8 repelling beads joined by 11 springs

Classical beads a to h move in three dimensions. Each of the springs ab, ag, bc, be, bf, cd, ch, de, dg, dh, ef has the energy r²/2, and each of the 28 pairs of beads adds 1/r, r being their distance. Springs can cross. Enclose the lowest energy E₀.

Bounds are rounded outwards (lower ones down, upper ones up), the best c down, and energies in other dimensions up. Gaps come from the printed bounds.

For any w > 0, 1/r ≥ m(w) − wr²/2 with m = (3/2)w^(1/3), and equality at w = 1/r³. Giving each pair a weight w leaves Σ m(w) plus a quadratic form in the positions, with the matrix Ω = L − L(w), where L is the springs' graph Laplacian and L(w) that of the weights. So Ω ⪰ 0 proves E₀ ≥ Σ m(w).

Equal weights. The degrees are 2, 4, 3, 4, 3, 2, 2, 2, and det(λ − L) = λ(λ³ − 10λ² + 28λ − 20)(λ⁴ − 12λ³ + 50λ² − 84λ + 46). Its lowest nonzero root, 1.0681, must cover the eigenvalue 8w of L(w), so w = 0.1335 (rounded down) and E₀ ≥ 21.46.

Paths. There are 11, 14, 3 pairs at graph distances D = 1, 2, 3. Try w = c/D³. By Cauchy–Schwarz a pair's r² is at most D times the sum of r² along a shortest path, so it loads each spring there by c/D², shared equally among such paths. The loads, divided by c, are
ab bc de dg: 1 + 4/4 + 1/9 = 2.1111
ag bf dh: 1 + 2/4 + 1/9 = 1.6111
be cd: 1 + 2/4 = 1.5
ch ef: 1 + 1/4 + 1/9 = 1.3611
Loads up to 1 keep Ω ⪰ 0, so c ≈ 0.4737. The unrounded c gives m ≈ 1.1693, 0.5846, 0.3898 and E₀ ≥ 22.21. Testing Ω directly allows c = 0.6028, for 24.07.

Free weights. E is convex in the Gram matrix of the beads, so its minimum in 7 dimensions is easy to find, and its unrounded distances give the best w, here rounded down.
pairs | D | r | w | m
ab dg | 1 | 1.368 | 0.39 | 1.09592
ag | 1 | 1.182 | 0.604 | 1.26795
bc de | 1 | 1.421 | 0.348 | 1.05508
be cd | 1 | 1.076 | 0.802 | 1.39364
bf dh | 1 | 1.187 | 0.597 | 1.26304
ch ef | 1 | 1.109 | 0.732 | 1.35185
ac eg | 2 | 2.164 | 0.0987 | 0.69321
ad bg | 2 | 1.946 | 0.135 | 0.76949
ae cg | 2 | 2.052 | 0.115 | 0.72944
af gh | 2 | 2.315 | 0.0805 | 0.64767
bd | 2 | 1.624 | 0.233 | 0.92302
bh df | 2 | 2.416 | 0.0708 | 0.62054
ce | 2 | 1.649 | 0.223 | 0.90962
cf eh | 2 | 2.293 | 0.0829 | 0.65405
ah fg | 3 | 2.900 | 0.0409 | 0.51681
fh | 3 | 3.189 | 0.0308 | 0.47019
Ω has the diagonal 0.536, 1.424, 0.598, 1.424, 0.598, 0.365, 0.536, 0.365, and exact elimination finds only the positive pivots 0.536, 0.730, 0.181, 1.16, 0.02, 0.001, 0.002. So E₀ ≥ 25.152. Weights of 14 digits (<0.01 s) give 25.165393, and with the best of 150 descents in 3D,
25.165393 ≤ E₀ ≤ 25.165394.

Relative to the upper bound, the gap is 15% with equal weights, 12% with paths, 4.4% with the best c and under 0.0001% with free weights. The relaxed optimum spans 3 dimensions (numerically), with Σx² = 7.32, 4.96, 1.15 along its principal axes. The best energies found in 1D (31.4776) and in 2D (25.5459) obey the same bound.